Tsirelson's bound for a Bell operator with 4 + 4 observables

Hermitian operators Aᵢ on one system and Bⱼ on another all square to 1. Let E₀ be the least mean of H over all such operators and all states. Does the bound for numbers ±1 still hold?
  (a) H = A₁(B₁ + B₂ + B₃ + B₄) + A₂(B₁ − B₂ + B₄) + A₃(B₁ − B₃) + A₄(B₂ − B₄)
  (b) H = A₁(B₁ + B₂ + B₃ + B₄) + A₂(B₁ + B₂ − B₄) + A₃(B₁ − B₃) + A₄(B₂ + B₄)
  (c) H = A₁(B₁ + 2B₂ + B₃ + B₄) + A₂(B₁ − 2B₂ + 2B₄) + A₃(B₁ + 2B₃) + A₄(B₂ − B₄)
  (d) H = A₁(2B₁ + B₂ + 2B₃ + B₄) + A₂(2B₁ + B₂ − B₄) + A₃(B₁ − B₃) + A₄(2B₂ + B₄)

Bounds are rounded outwards (lower ones down, upper ones up). Percentages come from the rounded numbers as printed.

(a) Write H = Σ AᵢCᵢ. With numbers ±1, the best A's give −Σ|Cᵢ|, and B₁ = 1 loses nothing. The signs of the B's give Σ|Cᵢ| = 5 for ++++, 5 for +++−, 5 for ++−+, 5 for ++−−, 7 for +−++, 1 for +−+−, 7 for +−−+, 5 for +−−−. So classically H ≥ −7.

For operators, with braces for anticommutators,
  C₁² = 4 + {B₁, B₂} + {B₁, B₃} + {B₁, B₄} + {B₂, B₃} + {B₂, B₄} + {B₃, B₄}
  C₂² = 3 − {B₁, B₂} + {B₁, B₄} − {B₂, B₄}
  C₃² = 2 − {B₁, B₃}
  C₄² = 2 − {B₂, B₄}
Weights are chosen roughly in proportion to 1/√⟨Cᵢ²⟩ at a numerical minimum of ⟨H⟩. The anticommutators cancel or fit into squares: W = 4C₁² + 3C₂² + 6C₃² + 5C₄² = 47 + {B₁, B₂} − 2{B₁, B₃} + 7{B₁, B₄} + 4{B₂, B₃} − 4{B₂, B₄} + 4{B₃, B₄} = 72 − [(B₁ − 2B₂ + 2B₃ − 2B₄)² + (B₁ + B₂)² + 5(B₁ − B₄)²] ≤ 72. As ⟨AᵢCᵢ⟩² ≤ ⟨Cᵢ²⟩, Cauchy–Schwarz gives ⟨H⟩² ≤ (1/4 + 1/3 + 1/6 + 1/5)·72 = 342/5, and E₀ ≥ −8.2705.

In a singlet, spin components along unit vectors a and b have the mean product −a·b, so an Aᵢ along Cᵢ gives minus its length. With Pauli matrices Z and X, take B₁ = Z, B₂ = −(3/5)Z − (4/5)X, B₃ = −X, B₄ = Z. Then
  C₁ = (7/5)Z − (9/5)X, of length √130/5
  C₂ = (13/5)Z + (4/5)X, of length √185/5
  C₃ = Z + X, of length √2
  C₄ = −(8/5)Z − (4/5)X, of length 4√5/5
and ⟨H⟩ ≤ −8.2037, which breaks the classical bound.

Hence −8.2705 ≤ E₀ ≤ −8.2037, a gap of 5.5% of the trial state's violation of the classical bound (8.2037 − 7 = 1.2037).

(b) The signs of the B's give Σ|Cᵢ| = 7 for ++++, 5 for +++−, 7 for ++−+, 5 for ++−−, 3 for +−++, 3 for +−+−, 3 for +−−+, 7 for +−−−. So classically H ≥ −7.

For operators,
  C₁² = 4 + {B₁, B₂} + {B₁, B₃} + {B₁, B₄} + {B₂, B₃} + {B₂, B₄} + {B₃, B₄}
  C₂² = 3 + {B₁, B₂} − {B₁, B₄} − {B₂, B₄}
  C₃² = 2 − {B₁, B₃}
  C₄² = 2 + {B₂, B₄}
Then W = 3C₁² + 5C₂² + 6C₃² + 5C₄² = 49 + 8{B₁, B₂} − 3{B₁, B₃} − 2{B₁, B₄} + 3{B₂, B₃} + 3{B₂, B₄} + 3{B₃, B₄} = 76 − [(1/5)(3B₁ − 3B₂ + 5B₃ − 3B₄)² + (1/80)(19B₁ − 24B₂ + 16B₄)² + (1/4)(−B₁ + 2B₂)² + (7/16)B₁²] ≤ 76. So ⟨H⟩² ≤ (1/3 + 1/5 + 1/6 + 1/5)·76 = 342/5, and E₀ ≥ −8.2705.

Take B₁ = Z, B₂ = (4/5)Z + (3/5)X, B₃ = X, B₄ = X. Then
  C₁ = (9/5)Z + (13/5)X, of length √10
  C₂ = (9/5)Z − (2/5)X, of length √85/5
  C₃ = Z − X, of length √2
  C₄ = (4/5)Z + (8/5)X, of length 4√5/5
and ⟨H⟩ = −√2 − 4√5/5 − √10 − √85/5 ≤ −8.2092, which breaks the classical bound.

Hence −8.2705 ≤ E₀ ≤ −8.2092, a gap of 5.1% of the trial state's violation of the classical bound (8.2092 − 7 = 1.2092).

(c) The signs of the B's give Σ|Cᵢ| = 9 for ++++, 11 for +++−, 5 for ++−+, 7 for ++−−, 11 for +−++, 5 for +−+−, 9 for +−−+, 5 for +−−−. So classically H ≥ −11.

For operators,
  C₁² = 7 + 2{B₁, B₂} + {B₁, B₃} + {B₁, B₄} + 2{B₂, B₃} + 2{B₂, B₄} + {B₃, B₄}
  C₂² = 9 − 2{B₁, B₂} + 2{B₁, B₄} − 4{B₂, B₄}
  C₃² = 5 + 2{B₁, B₃}
  C₄² = 2 − {B₂, B₄}
Then W = 3C₁² + 2C₂² + 3C₃² + 6C₄² = 66 + 2{B₁, B₂} + 9{B₁, B₃} + 7{B₁, B₄} + 6{B₂, B₃} − 8{B₂, B₄} + 3{B₃, B₄} = 112 − [(1/7)(−2B₁ + 7B₂ − 6B₃ + 8B₄)² + (1/91)(−33B₁ + 27B₃ + 13B₄)² + (1/143)(−12B₁ + 11B₃)² + (5/11)B₁²] ≤ 112. So ⟨H⟩² ≤ (1/3 + 1/2 + 1/3 + 1/6)·112 = 448/3, and E₀ ≥ −8√21/3 ≥ −12.2203.

Take B₁ = Z, B₂ = X, B₃ = (12/13)Z + (5/13)X, B₄ = (4/5)Z − (3/5)X. Then
  C₁ = (177/65)Z + (116/65)X, of length √265/5
  C₂ = (13/5)Z − (16/5)X, of length √17
  C₃ = (37/13)Z + (10/13)X, of length √1469/13
  C₄ = −(4/5)Z + (8/5)X, of length 4√5/5
and ⟨H⟩ ≤ −12.1159, which breaks the classical bound.

Hence −12.2203 ≤ E₀ ≤ −12.1159, a gap of 9.4% of the trial state's violation of the classical bound (12.1159 − 11 = 1.1159).

(d) The signs of the B's give Σ|Cᵢ| = 11 for ++++, 9 for +++−, 9 for ++−+, 7 for ++−−, 5 for +−++, 7 for +−+−, 3 for +−−+, 9 for +−−−. So classically H ≥ −11.

For operators,
  C₁² = 10 + 2{B₁, B₂} + 4{B₁, B₃} + 2{B₁, B₄} + 2{B₂, B₃} + {B₂, B₄} + 2{B₃, B₄}
  C₂² = 6 + 2{B₁, B₂} − 2{B₁, B₄} − {B₂, B₄}
  C₃² = 2 − {B₁, B₃}
  C₄² = 5 + 2{B₂, B₄}
Then W = C₁² + 2C₂² + 5C₃² + 2C₄² = 42 + 6{B₁, B₂} − {B₁, B₃} − 2{B₁, B₄} + 2{B₂, B₃} + 3{B₂, B₄} + 2{B₃, B₄} = 63 − [(1/3)(B₁ − 2B₂ + 3B₃ − 2B₄)² + (1/24)(8B₁ − 13B₂ + 8B₄)² + (B₁ − B₂)² + (5/8)B₂²] ≤ 63. So ⟨H⟩² ≤ (1 + 1/2 + 1/5 + 1/2)·63 = 693/5, and E₀ ≥ −11.7729.

Take B₁ = Z, B₂ = (12/13)Z + (5/13)X, B₃ = (5/13)Z + (12/13)X, B₄ = (5/13)Z + (12/13)X. Then
  C₁ = (53/13)Z + (41/13)X, of length √4490/13
  C₂ = (33/13)Z − (7/13)X, of length √1138/13
  C₃ = (8/13)Z − (12/13)X, of length 4√13/13
  C₄ = (29/13)Z + (22/13)X, of length 5√53/13
and ⟨H⟩ ≤ −11.6588, which breaks the classical bound.

Hence −11.7729 ≤ E₀ ≤ −11.6588, a gap of 17% of the trial state's violation of the classical bound (11.6588 − 11 = 0.6588).